Weighted clusters for the spin-1/2 XXZ model on the stacked Shastry–Sutherland lattice, J = (1, 1, 1), Δ = −0.5

Spins 1/2 sit on the infinite stacked Shastry–Sutherland lattice (identical layers directly above each other). Its 3D cell has four sites (A1 to A4), and A3(0,−1,0) is A3 shifted by (0,−1,0) cells. Each cell's 14 bonds form three symmetry classes:
class 1, J₁ = 1: A1–A3, A1–A3(0,−1,0), A1–A4, A1–A4(1,0,0), A2–A3, A2–A3(−1,0,0), A2–A4, A2–A4(0,1,0) (in a layer, making sheets)
class 2, J₂ = 1: A1–A2, A3–A4(1,1,0) (in a layer, making dimers)
class 3, J₃ = 1: A1–A1(0,0,1), A2–A2(0,0,1), A3–A3(0,0,1), A4–A4(0,0,1) (between layers, making chains)
H = Σ J (SˣᵢSˣⱼ + SʸᵢSʸⱼ + Δ SᶻᵢSᶻⱼ) counts each bond once, with Δ = −0.5 and ħ = 1. Bound the ground-state energy per site, e.

Bounds are rounded outwards (lower ones down, upper ones up), and a tiny safety margin can shift even round values. Unless stated otherwise, gaps and percentages come from the printed numbers.

Let t₁, t₂, t₃ be the means of ⟨SˣSˣ + SʸSʸ⟩ over each class and z₁, z₂, z₃ those of ⟨SᶻSᶻ⟩ over each class. Then e = 2t₁ + 0.5 t₂ + t₃ − z₁ − 0.25 z₂ − 0.5 z₃. One bond splits by its total Sᶻ, with levels −0.375, 0.625, −0.125. Term by term, e ≥ −(7/2) × 0.375 = −1.3125.

Any state bounds e from above. These repeat a unit along the given cell vectors, perhaps with commuting or disjoint gates on top, so that interval arithmetic can evaluate them on the infinite lattice.
optimized unit | repeated by | e ≤
eight unentangled spins | (1,0,0) (0,1,0) (0,0,2) | −0.625 + 10⁻⁶
eight spins with 28 commuting gates exp(−iθSᶻSᶻ), one a bond, in local axes | (1,0,0) (0,1,0) (0,0,2) | −0.6455
one 16-site cluster | (1,1,0) (1,−1,0) (0,0,2) | −0.6396
one 16-site cluster joined by four 4-site gates | (1,1,0) (1,0,−2) (1,−1,0) | −0.6457

For Anderson's cluster bound, spread one cell's total couplings, 8 for t₁, 2 for t₂, 4 for t₃, −4 for z₁, −1 for z₂ and −2 for z₃, over the matching terms in a cluster, to make an operator W. Averaged over its symmetry copies, ⟨W⟩ = 4e in the ground state, so e ≥ λ/4 for its lowest eigenvalue λ. The weights can be tuned, and other terms added with weights that cancel over equivalent places, since neither changes that average. These are six of 49 clusters tried with tuned weights, each the best trade-off of bound and simplicity in its size range, except V, picked as a weaker contrast:
I, a class-3 bond with four of its twelve neighbours: A1, A1(0,0,1), A3(0,−1,0), A4(1,0,0), A3(0,−1,1), A4(1,0,1)
II, A1 with its seven neighbours: A1, A2, A3, A4, A3(0,−1,0), A4(1,0,0), A1(0,0,1), A1(0,0,−1)
III, A1 with its seven neighbours and two further sites: A1, A2, A3, A4, A3(0,−1,0), A4(1,0,0), A1(0,0,1), A1(0,0,−1), A2(0,0,1), A2(0,0,−1)
IV, A1 with its seven neighbours and four further sites: A1, A2, A3, A4, A3(0,−1,0), A4(1,0,0), A1(0,0,1), A1(0,0,−1), A3(0,−1,1), A3(0,−1,−1), A4(1,0,1), A4(1,0,−1)
V, a square with eight of its 16 neighbours: A1, A2, A2(0,0,1), A1(0,0,1), A3, A4, A3(0,0,1), A4(0,0,1), A1(0,0,−1), A2(0,0,−1), A1(0,0,2), A2(0,0,2)
VI, A1 with its seven neighbours and six further sites: A1, A2, A3, A4, A3(0,−1,0), A4(1,0,0), A1(0,0,1), A1(0,0,−1), A2(0,0,1), A2(0,0,−1), A3(0,−1,1), A3(0,−1,−1), A4(1,0,1), A4(1,0,−1)

The table has certified lower bounds on e, with the number of free weights in brackets. The gap is from a row's best bound to the best trial state's energy, relative to that energy's magnitude, 0.6457.
cluster | sites | bonds by class | equal weights | tuned weights | added pair terms | added four-site terms | gap | seconds
I | 6 | 4+2+3 | −0.7231 | −0.6937 (2) | none free | none free | 7.4% | 0.4
II | 8 | 6+2+2 | −0.7014 | −0.6791 (6) | −0.6757 (8) | −0.6757 (9) | 4.6% | 0.9
III | 10 | 6+4+4 | −0.7032 | −0.6776 (10) | −0.6718 (18) | not run | 4.0% | 1
IV | 12 | 10+4+6 | −0.6959 | −0.6716 (12) | −0.6644 (20) | not run | 2.9% | 3
V | 12 | 8+4+8 | −0.7276 | −0.6792 (6) | −0.6783 (10) | not run | 5.0% | 3
VI | 14 | 10+6+8 | −0.6990 | −0.6683 (16) | −0.6639 (36) | not run | 2.8% | 40
On VI, tuned weights close 58% of the gap from −0.6990 and added pair terms 8.3%. The 10 sites of III beat the 12 of V by 0.0065.

Number the sites of IV from 1 to 12. Each row's terms share its weight evenly.
for | terms | equal weight | mean in a ground state of that W | tuned weight
t₁ | 1–3, 1–4 | 1.6 | −0.261 | 0.4
t₁ | 1–5, 1–6 | 1.6 | −0.238 | 5
t₁ | 2–3, 2–4 | 1.6 | −0.334 | 0.1
t₁ | 7–9, 7–11, 8–10, 8–12 | 3.2 | −0.272 | 2.5
t₂ | 1–2 | 0.5 | 0.218 | 0
t₂ | 5–6 | 0.5 | 0.135 | 1.2
t₂ | 9–11, 10–12 | 1 | 0.159 | 0.8
t₃ | 1–7, 1–8 | 4/3 | −0.272 | 2.5
t₃ | 5–9, 5–10, 6–11, 6–12 | 8/3 | −0.326 | 1.5
z₁ | 1–3, 1–4 | −0.8 | −0.035 | 0.8
z₁ | 1–5, 1–6 | −0.8 | −0.025 | −3.1
z₁ | 2–3, 2–4 | −0.8 | −0.093 | −0.2
z₁ | 7–9, 7–11, 8–10, 8–12 | −1.6 | −0.057 | −1.5
z₂ | 1–2 | −0.25 | 0.010 | −0.9
z₂ | 5–6 | −0.25 | 0.025 | −0.1
z₂ | 9–11, 10–12 | −0.5 | 0.033 | 0
z₃ | 1–7, 1–8 | −2/3 | −0.028 | −0.5
z₃ | 5–9, 5–10, 6–11, 6–12 | −4/3 | −0.084 | −1.5
Equal weights let t₁ be −0.334 on 2–3 but −0.238 on the equivalent 1–5. Tuning gives these two terms the weights 0.050 and 2.5, and both means become −0.271 in a mixture of the tuned W's lowest states. For total Sᶻ = 0, 1, 2, 3, 4, W's lowest levels are −2.6867, −2.6875, −2.6731, −2.6274, −2.5321, and no other sector goes below the least of them. With these rounded weights, interval Cholesky factorization proves W ≥ −2.6875, so e ≥ −0.6719. The table's −0.6716 comes from a separate certificate, with the weights tuned to seven decimals.

That optimum still tells apart operators that the lattice makes equivalent. Added terms equalize the sets (a), (b) and (c) in turn, each the best of up to four tried, using five of the eight further free weights.
set | added terms | mean just before its turn | weight
(a) | SˣSˣ + SʸSʸ on 1–9, 1–10, 1–11, 1–12 | 0.248 | −2.15
(a) | SˣSˣ + SʸSʸ on 3–7, 3–8, 4–7, 4–8 | 0.258 | 0.7
(a) | SˣSˣ + SʸSʸ on 5–7, 5–8, 6–7, 6–8 | 0.269 | 1.45
(b) | Sᶻ₁Sᶻ₉, Sᶻ₁Sᶻ₁₀, Sᶻ₁Sᶻ₁₁, Sᶻ₁Sᶻ₁₂ | −0.018 | −1.35
(b) | Sᶻ₃Sᶻ₇, Sᶻ₄Sᶻ₇, Sᶻ₃Sᶻ₈, Sᶻ₄Sᶻ₈ | −0.011 | 0.94
(b) | Sᶻ₅Sᶻ₇, Sᶻ₆Sᶻ₇, Sᶻ₅Sᶻ₈, Sᶻ₆Sᶻ₈ | −0.015 | 0.41
(c) | Sᶻ₇Sᶻ₈ | −0.029 | 0.07
(c) | Sᶻ₉Sᶻ₁₀, Sᶻ₁₁Sᶻ₁₂ | −0.044 | −0.07
The 18 earlier weights are now 1.04, 5.75, 0.36, 0.85, −0.13, 1.25, 0.88, 2.67, 1.33, 0.55, −3.59, −0.37, −0.59, −1.34, 0.17, 0.17, −0.41, −1.59. With this rounding, W ≥ −2.6605, so e ≥ −0.6652, a gain of 0.0067. With unrounded weights, the three steps bring 83%, 15% and 2% of the gain. The table's −0.6644 comes from a separate certificate, with all 20 free weights tuned to seven decimals.

The best lower bound is the table's entry for VI with added pair terms, whose certificate isn't printed. So −0.6639 ≤ e ≤ −0.6457, which is 0.0207 to 0.0389 below the unentangled state's −0.625. Diagonalizing 16 sites with periods (1,1,0) (1,0,−2) (1,−1,0) gives an uncertified −0.6584.
uncertified mean | optimum of cluster VI | best trial state | difference × coefficient in e
t₁ | −0.2672 | −0.2553 | 0.0238
t₂ | 0.2182 | 0.2170 | −0.0006
t₃ | −0.2795 | −0.2566 | 0.0229
z₁ | −0.0287 | −0.0138 | −0.0149
z₂ | 0.0204 | 0.0287 | −0.0021
z₃ | −0.0345 | −0.0126 | −0.0110
The last column adds up to 0.0181, which differs from cluster VI's gap of 0.0182 owing to rounding.

Retuning cluster IV, without added terms, at other values of Δ gives these bounds, beside some of its uncertified means:
Δ | e ≥ | z₁ | z₂ | z₃
−1.1 | −0.9626 | 0.25 | 0.25 | 0.25
−0.9 | −0.7876 | 0.25 | 0.25 | 0.25
−0.7 | −0.6558 | −0.01 | 0.04 | −0.03
−0.3 | −0.6915 | −0.04 | 0.02 | −0.04
−0.1 | −0.7136 | −0.04 | 0.02 | −0.05
0.3 | −0.7659 | −0.05 | 0.01 | −0.06
Used as a trial state at another Δ, the original ground state has energy e + (2z₁ + 0.5 z₂ + z₃)(Δ + 0.5), which can't be below that row's bound. Since e ≤ −0.6457, Δ = 0.3 gives 2z₁ + 0.5 z₂ + z₃ ≥ (−0.7659 + 0.6457)/0.8 ≥ −0.151 and Δ = −0.7 gives 2z₁ + 0.5 z₂ + z₃ ≤ (−0.6558 + 0.6457)/(−0.2) ≤ 0.051.